Casimir inequalities for the spin-(1, ½) Heisenberg asymmetric sawtooth chain

Each cell n ∈ ℤ has spins aₙ and bₙ of lengths 1 and ½ (ħ = 1), and

H = Σₙ [4 aₙ·bₙ + 8 bₙ·aₙ₊₁ + aₙ·aₙ₊₁].

Bound the ground-state energy per cell, e, in exact rationals by adding angular momenta.

Bounds and percentage ranges are rounded outwards (lower ends down, upper ends up). The gap and percentages come from the printed bounds.

Averaged over n, let x = ⟨aₙ·bₙ⟩, y = ⟨bₙ·aₙ₊₁⟩ and z = ⟨aₙ·aₙ₊₁⟩, so that e = 4x + 8y + z. A block here is two groups of spins, with one coupling inside each and one between them. The pairs in a group of total length A add up to [A(A + 1) − Σs(s + 1)]/2, and groups of lengths A ≥ B have a scalar product in [−B(A + 1), AB]. A block's lowest level is a linear inequality on the means, and a linear program combines these.

Single bonds give x ≥ −1, y ≥ −1 and z ≥ −2, so e ≥ −4 − 8 − 2 = −14.

Blocks of three spins:
- With a₁ + a₂ of length 0, 1 or 2, 4 b₁·(a₁ + a₂) + a₁·a₂ is at least 0 − 2 = −2, −4 − 1 = −5 or −6 + 1 = −5, so 4x + 4y + z ≥ −5 (the last optimum had −10).
Then e = (4x + 4y + z) + 4y ≥ −5 − 4 = −9. An optimal point is x = 0, y = −1, z = −1. Such blocks of four, five or six gain nothing in x, y and z alone.

All two-group blocks of up to six among seven consecutive spins (ordered a₁, b₁, a₂, …), with 12 unknowns, stay at −9.

From above, take products of blocks in which two groups at full length are coupled to their least total spin. The projection theorem gives the moments, and a bond between blocks has their product. Periods of 1, 2, 3 and 4 cells were searched.
- Single spins, repeated every cell: point a₁ up and b₁ down. Then x = −1/2, y = −1/2 and z = 1, so e ≤ −5.
- Pairs, repeated every cell: couple a₂ with b₁ to total spin ½, pointing up, so that ⟨b₁·a₂⟩ = −1, ⟨aᶻ₂⟩ = 2/3 and ⟨bᶻ₁⟩ = −1/6. Then x = −1/9, y = −1 and z = 4/9, so e ≤ −8.
- Up to five spins: nothing lower was found.

Numerically, locally translation-invariant density matrices on 9 spins certify e ≥ −8.43013 (2 s for the best cluster tried), and a matrix-product state of bond dimension 16 certifies e ≤ −8.43010 (0.8 s). The gap between the rational bounds −9 and −8 is 1.00, about 12% of |e| ≈ 8.43010. By the numerical bounds, the rational lower bound's own error is 56 to 57% of that gap.

The matrix-product state has x = −0.4150, y = −0.9353 and z = 0.7124 (uncertified). Its excess over −9 is the sum of each inequality's slack times its multiplier:

inequality | slack | multiplier | product
4x + 4y + z ≥ −5 | 0.3112 | 1 | 0.3112
y ≥ −1 | 0.0647 | 4 | 0.2588

These products, from the rounded means, add up to 0.5700.

With coupling J on the z bonds, e = 4x + 8y + Jz. Other blocks then matter too:
- a₁·a₂ ≤ 1×1, so z ≤ 1.
- (a₁ + b₁ + a₂)² ≥ 3/4 (spin ½ or more) puts its three pairs' sum at or above (3/4 − 2×2 − 3/4)/2, so x + y + z ≥ −2.
- a₂·(a₁ + b₁ + a₃) ≥ −1×(5/2 + 1), so y + 2z ≥ −7/2.
- a₂·(a₁ + a₃) ≥ −1×(2 + 1), so z ≥ −3/2.

J | optimal x, y, z | e ≥
0 to 1 | −1/2, −1, 1 | −10 + J
1 to 4 | 0, −1, −1 | −8 − J
4 to 12 | 1/4, −1, −5/4 | −7 − (5/4)J
12 to 32 | 0, −1/2, −3/2 | −4 − (3/2)J